Ising triangular-lattice fragment of six spins with a mode that stretches one bond and shortens another

With Pauli matrices X, Y, Z, and no cut-off on the quanta, whose energy is the unit,
H = h + a†a + gV(a + a†), g = 0.6,
h = 0.25(X₁ + X₂ + X₃ + X₄ + X₅ + X₆) − 0.25(Z₁Z₂ + Z₂Z₃ + Z₂Z₄ + Z₂Z₅ + Z₃Z₄ + Z₄Z₅ + Z₄Z₆),
V = Z₁Z₂ − Z₂Z₄.
Enclose the lowest energy E.

Bounds are rounded outwards (lower ones down, upper ones up). Gaps come from the printed numbers.

h has the lowest level −2.1672. With |A|² = A†A, dropping |a + gV|² leaves h − 0.36V² ≥ −3.083, where
V² = 2 − 2Z₁Z₄.
The bound ignores the commutators
C = [h, V] = −0.5i(Y₁Z₂ + Z₁Y₂ − Y₂Z₄ − Z₂Y₄),
D = [V, C] = −X₁ − X₄ − 2X₂ + 2Z₁X₂Z₄,
C†C = 1 + 0.5(X₁X₂ − Y₁Y₄ − Z₁Z₄ + X₂X₄).

Eigenstates have ⟨[H, Va]⟩ = ⟨(C − V)a − gV²⟩ = 0. Adding cg times this and its adjoint turns the square into |a + g(1 − c)V − gcC|², and leaves h − g²[(1 + c²)V² − c(1 − c)D + c²C†C]. Its lowest level, a lower bound on E for any c, is at least −3.056 at c = 0.03, −3.042 at 0.05, −3.023 at 0.1, −3.024 at 0.15 and −3.044 at 0.2 (near the best of eleven values tried, 20 ms in all). For c = 0.1 the operator is
h − 0.3636V² + 0.0324D − 0.0036C†C = −0.7308 + 0.2176(X₁ + X₄) + 0.1852X₂ + 0.25(X₃ + X₅ + X₆) − 0.0018(X₁X₂ − Y₁Y₄ + X₂X₄) − 0.25(Z₁Z₂ + Z₂Z₃ + Z₂Z₄ + Z₂Z₅ + Z₃Z₄ + Z₄Z₅ + Z₄Z₆) + 0.729Z₁Z₄ + 0.0648Z₁X₂Z₄.

The adiabatic bound works with the coordinate q = (a + a†)/2 instead. The zero-point energy of an oscillator of frequency κ gives a†a ≥ (1 − κ²)q² − (1 − κ)/2, and what is left can be minimized at each q. The lowest level of h + 1.2qV is concave in q, so it lies above its chords, and its slope is at most 2.4 in size. At q = −1.4, −1.2, …, 1.4 it is at least −4.265, −3.794, −3.329, −2.876, −2.459, −2.201, −2.146, −2.168, −2.29, −2.598, −3.016, −3.468, −3.932, −4.402, −4.875. With κ = 0.15 the worst piece is −1.564 − 2.365q + 0.9775q² − 0.425, at q ≈ 1.210, so E ≥ −3.420. A finer and wider grid gives −3.420 at κ = 0.15, and a coherent state at q = 1.2 gives E ≤ −2.961.

Ritz gives −2.459 with 1 quantum, −2.729 with 2, −2.939 with 4 and −2.97458 with 8. From below, E ≥ x if every 64×64 pivot Fₙ = h + n − x − (n + 1)g²VFₙ₊₁⁻¹V is positive, where a completed square shows Fₙ ≥ n/2 for large n. With that and Ritz at 20 quanta, E is in [−2.9746874, −2.9746873] (0.1 s). Relative to the shift from h's level (≈ 0.807) the gaps are 13% (square), 6.0% (commutator) and 55% (adiabatic).

uncertified means | h | V² | D | C†C
lowest level at c = 0 | −1.75 | 3.70 | 2.85 | 1.54
at c = 0.1 | −1.71 | 3.76 | 1.93 | 1.52
Ritz state, with ⟨a†a⟩ ≈ 1.3 | −1.60 | 3.88 | 0.79 | 1.53

As g varies, with the lower bounds on the left:
g | square | commutator (c) | adiabatic (κ) | E | coherent state
0.15 | −2.187 | −2.183 (0.25) | −2.229 (0.9) | [−2.178, −2.177] | −2.168
0.3 | −2.273 | −2.251 (0.2) | −2.393 (0.6) | [−2.226, −2.225] | −2.174
0.45 | −2.541 | −2.491 (0.15) | −2.797 (0.3) | [−2.433, −2.432] | −2.376
0.6 | −3.083 | −3.023 (0.1) | −3.420 (0.15) | [−2.975, −2.974] | −2.961
0.9 | −4.826 | −4.763 (0.05) | −5.217 (0.1) | [−4.737, −4.736] | −4.734
1.2 | −7.328 | −7.263 (0.03) | −7.735 (0.05) | [−7.246, −7.245] | −7.244